Testing twelve moments of five fermion modes

The c are fermion operators, and n = c†c. Does any state have these means?
  (a) ⟨n₁⟩ = 1, ⟨n₂⟩ = 0.5, ⟨n₃⟩ = 0.65, ⟨n₁n₅⟩ = 0.4, ⟨n₂n₄⟩ = 0.25, ⟨n₃n₅⟩ = 0.4, ⟨c†₁c₃⟩ = 0.2, ⟨n₁c†₂c₄⟩ = 0, ⟨n₁c†₃c₅⟩ = −0.2, ⟨n₅c†₁c₃⟩ = −0.1, ⟨c†₁c†₄c₅c₂⟩ = 0.1, ⟨c†₂c†₅c₄c₃⟩ = 0.2
  (b) ⟨n₁⟩ = 1, ⟨n₂⟩ = 0.75, ⟨n₃⟩ = 0.5, ⟨n₁n₅⟩ = 0.25, ⟨n₂n₄⟩ = 0.25, ⟨n₃n₅⟩ = 0, ⟨c†₁c₃⟩ = 0.25, ⟨n₁c†₂c₄⟩ = 0.3, ⟨n₁c†₃c₅⟩ = 0.4, ⟨n₅c†₁c₃⟩ = 0.45, ⟨c†₁c†₄c₅c₂⟩ = 0.1, ⟨c†₂c†₅c₄c₃⟩ = −0.5
  (c) ⟨n₁⟩ = 0.5, ⟨n₂⟩ = 0.9, ⟨n₃⟩ = 0.68, ⟨n₁n₅⟩ = 0.2, ⟨n₂n₄⟩ = 0.22, ⟨n₃n₅⟩ = 0.04, ⟨c†₁c₃⟩ = −0.28, ⟨n₁c†₂c₄⟩ = 0.4, ⟨n₁c†₃c₅⟩ = −0.18, ⟨n₅c†₁c₃⟩ = 0.06, ⟨c†₁c†₄c₅c₂⟩ = −0.16, ⟨c†₂c†₅c₄c₃⟩ = 0
  (d) ⟨n₁⟩ = 0.6, ⟨n₂⟩ = 0.1, ⟨n₃⟩ = 0.4, ⟨n₁n₅⟩ = 0.1, ⟨n₂n₄⟩ = 0, ⟨n₃n₅⟩ = 0.1, ⟨c†₁c₃⟩ = −0.1, ⟨n₁c†₂c₄⟩ = 0, ⟨n₁c†₃c₅⟩ = −0.1, ⟨n₅c†₁c₃⟩ = 0.1, ⟨c†₁c†₄c₅c₂⟩ = 0, ⟨c†₂c†₅c₄c₃⟩ = 0

(a) For A = x₁·n₁ + x₂·c†₄c₂ + x₃·c†₅c₁ + x₄·c†₅c₃ with real x, every state has ⟨A†A⟩ = xᵀMx ≥ 0 (the G condition). Here Mᵢⱼ is the real part of ⟨Oᵢ†Oⱼ⟩, for the operators O in A. The given means are real, so the adjoint of each operator has the same mean:
  M₁₁ = ⟨n₁⟩; M₁₂ = ⟨n₁c†₂c₄⟩; M₁₃ = 0; M₁₄ = ⟨n₁c†₃c₅⟩
  M₂₂ = ⟨n₂⟩ − ⟨n₂n₄⟩; M₂₃ = −⟨c†₁c†₄c₅c₂⟩; M₂₄ = −⟨c†₂c†₅c₄c₃⟩
  M₃₃ = ⟨n₁⟩ − ⟨n₁n₅⟩; M₃₄ = ⟨c†₁c₃⟩ − ⟨n₅c†₁c₃⟩
  M₄₄ = ⟨n₃⟩ − ⟨n₃n₅⟩
With the given numbers, M = [[1, 0, 0, −0.2], [0, 0.25, −0.1, −0.2], [0, −0.1, 0.6, 0.3], [−0.2, −0.2, 0.3, 0.25]]. No principal 2 × 2 minor is negative. Completing squares,
  20xᵀMx = (4/5)(5x₁ − x₄)² + (1/5)(5x₂ − 2x₃ − 4x₄)² + (1/25)(22x₃ + 5x₄)² − (204/25)x₃².

The squared forms are independent, so a negative coefficient makes xᵀMx negative for some x, and no state has these means. For example, A = n₁ + 2c†₄c₂ − c†₅c₁ + 3c†₅c₃ demands 2⟨n₁⟩ + 4⟨n₂⟩ + 9⟨n₃⟩ − 6⟨c†₁c₃⟩ − ⟨n₁n₅⟩ − 4⟨n₂n₄⟩ − 9⟨n₃n₅⟩ + 4⟨n₁c†₂c₄⟩ + 6⟨n₁c†₃c₅⟩ + 6⟨n₅c†₁c₃⟩ + 4⟨c†₁c†₄c₅c₂⟩ − 12⟨c†₂c†₅c₄c₃⟩ ≥ 0, but 2 + 4·0.5 + 9·0.65 − 6·0.2 − 0.4 − 4·0.25 − 9·0.4 + 6·(−0.2) + 6·(−0.1) + 4·0.1 − 12·0.2 = −0.15.

(b) With the given numbers, M = [[1, 0.3, 0, 0.4], [0.3, 0.5, −0.1, 0.5], [0, −0.1, 0.75, −0.2], [0.4, 0.5, −0.2, 0.5]]. Completing squares,
  20xᵀMx = (1/5)(10x₁ + 3x₂ + 4x₄)² + (1/15)(−2x₂ + 15x₃ − 4x₄)² + (2/645)(53x₂ + 43x₄)² − (167/215)x₂².

No state has these means: A = n₁ + 3c†₄c₂ − c†₅c₁ − 4c†₅c₃ demands 2⟨n₁⟩ + 9⟨n₂⟩ + 16⟨n₃⟩ + 8⟨c†₁c₃⟩ − ⟨n₁n₅⟩ − 9⟨n₂n₄⟩ − 16⟨n₃n₅⟩ + 6⟨n₁c†₂c₄⟩ − 8⟨n₁c†₃c₅⟩ − 8⟨n₅c†₁c₃⟩ + 6⟨c†₁c†₄c₅c₂⟩ + 24⟨c†₂c†₅c₄c₃⟩ ≥ 0, but 2 + 9·0.75 + 16·0.5 + 8·0.25 − 0.25 − 9·0.25 + 6·0.3 − 8·0.4 − 8·0.45 + 6·0.1 + 24·(−0.5) = −0.15.

(c) With the given numbers, M = [[0.5, 0.4, 0, −0.18], [0.4, 0.68, 0.16, 0], [0, 0.16, 0.3, −0.34], [−0.18, 0, −0.34, 0.64]]. Completing squares,
  50xᵀMx = (1/15)(8x₂ + 15x₃ − 17x₄)² + (1/25)(25x₁ + 20x₂ − 9x₄)² + (2/1545)(103x₂ + 122x₄)² − (25168/2575)x₄².

No state has these means: A = n₁ − c†₄c₂ + c†₅c₁ + c†₅c₃ demands 2⟨n₁⟩ + ⟨n₂⟩ + ⟨n₃⟩ + 2⟨c†₁c₃⟩ − ⟨n₁n₅⟩ − ⟨n₂n₄⟩ − ⟨n₃n₅⟩ − 2⟨n₁c†₂c₄⟩ + 2⟨n₁c†₃c₅⟩ − 2⟨n₅c†₁c₃⟩ + 2⟨c†₁c†₄c₅c₂⟩ + 2⟨c†₂c†₅c₄c₃⟩ ≥ 0, but 2·0.5 + 0.9 + 0.68 + 2·(−0.28) − 0.2 − 0.22 − 0.04 − 2·0.4 + 2·(−0.18) − 2·0.06 + 2·(−0.16) = −0.04.

(d) With the given numbers, M = [[0.6, 0, 0, −0.1], [0, 0.1, 0, 0], [0, 0, 0.5, −0.2], [−0.1, 0, −0.2, 0.3]]. Completing squares,
  10xᵀMx = x₂² + (1/5)(5x₃ − 2x₄)² + (1/6)(6x₁ − x₄)² + (61/30)x₄².

No square has a negative coefficient, which proves nothing by itself. But the means are those of −|10100⟩ + 2|10010⟩ + |10001⟩ + |01100⟩ − |00110⟩ + |00101⟩ + |00011⟩ (created in the order of the modes), of squared norm 10.